The lowest energy per electron in the pair-hopping model on the triangular lattice

Spin-½ electrons move on an infinite two-dimensional lattice. The bond vectors, in the lattice basis, are (1,0), (0,1), (1,1). Each site has six bonds.

  H = Σ_bonds [−t T_ij − W P_ij] + Σ_sites U d_i,

with T_ij = Σ_σ (c†_iσ c_jσ + h.c.), n_i = n_i↑ + n_i↓, d_i = n_i↑ n_i↓ and P_ij = c†_i↑ c†_i↓ c_j↓ c_j↑ + h.c. Here t = 1, W = −2 and U = 2. What is the least x = x_c for which H + xN ≥ 0 at every electron number N? Then −x_c is the infimum of the energy per electron.

Bounds are rounded outwards (lower ones down, upper ones up), and Lanczos's values of Δ up; a tiny safety margin can shift even round values. Percentages come from the printed bounds.

A lower bound on x_c. A pair of energy Δ shows that x_c ≥ −Δ/2. The one-electron band is ε = −2 cos k₁ − 2 cos k₂ − 2 cos(k₁ + k₂). Apply c†_i↑ c†_i↓, summed over the cells R with phase exp(ik·R) at k = (0, 0), to the empty lattice. Lanczos's recursion from this state has the diagonal elements 14, −4, −3.2, −1884/655, ≈−2.8759 and squared couplings 24, 20, 20.96, ≈21.368. Numbers marked ≈ are rounded from exact fractions, which the later steps use. Two vectors give Δ = 5 − √(81 + 24) ≤ −5.2469, and further ones −8.6962, −10.0637 and −10.7396.
A larger basis has every configuration, up to translation, that H reaches in a few steps from a pair within one site. With 127 of them, the lowest Δ is about −11.434 at k = (0, 0), −9.227 at (0, π/2), −4.470 at (0, π), −10.424 at (π/3, −π/3), −7.674 at (2π/3, −2π/3), −4.984 at (2π/3, 2π/3) and −5.569 at (π, π/2). At k = (0, 0) the proved bounds are:
steps | configurations | x_c is at least
1 | 7 | 2.6234
2 | 19 | 4.4435
3 | 37 | 5.1214
4 | 61 | 5.4396
6 | 127 | 5.7169
9 | 271 | 5.8630
12 | 469 | 5.9197
One electron at k = (0, 0) has energy at most −6.0000, so x_c ≥ 6, which is better.

An upper bound. Spread the terms of one cell of H + xN over equivalent places in a cluster operator h. The whole is then a positive sum of symmetric copies of h, so if the empty state is lowest in each, it is an exact ground state. The table has the least x for which this was proved, with each type of term's total shared equally and with the shares optimized. Sites are named by position, so 10 is the site at (1,0).
row | sites | bonds | equal weights | optimized | excess over 6 | seconds
(a) | 00 01 | 1 | 6.001 | 6.001 | 0.017% | <0.1
(b) | 00 01 11 | 3 | 6.001 | 6.001 | 0.017% | <0.1
(c) | 00 01 10 11 | 5 | 6.148 | 6.001 | 0.017% | <0.1
(d) | 00 01 02 11 12 | 7 | 6.291 | 6.001 | 0.017% | <0.1
(e) | 00 01 02 11 12 22 | 9 | 6.473 | 6.001 | 0.017% | 0.1
(f) | 00 01 10 11 12 21 | 9 | 6.446 | 6.001 | 0.017% | 0.2
(g) | 00 01 10 11 12 21 22 | 12 | 6.381 | 6.001 | 0.017% | 0.6

Row (a), with sites numbered from 1 as listed, has bonds 12. At x = 6.01, take
  h = −3 T_12 + 6 P_12 + 2(d_1 + d_2)/2 + 6.01(n_1 + n_2)/2.
With 1, 2, … electrons the lowest levels are all positive: about 0.005, 1.01, 7.02, 14.02. So x_c ≤ 6.01. The table's 6.001 has a separate certificate, not shown, with less rounded coefficients.

Once optimized, all rows tie. Result: 6 ≤ x_c ≤ 6.001. So no larger complex can lie more than 0.001 per electron below the best of the trial states. The upper bound comes from the separate certificate for row (a).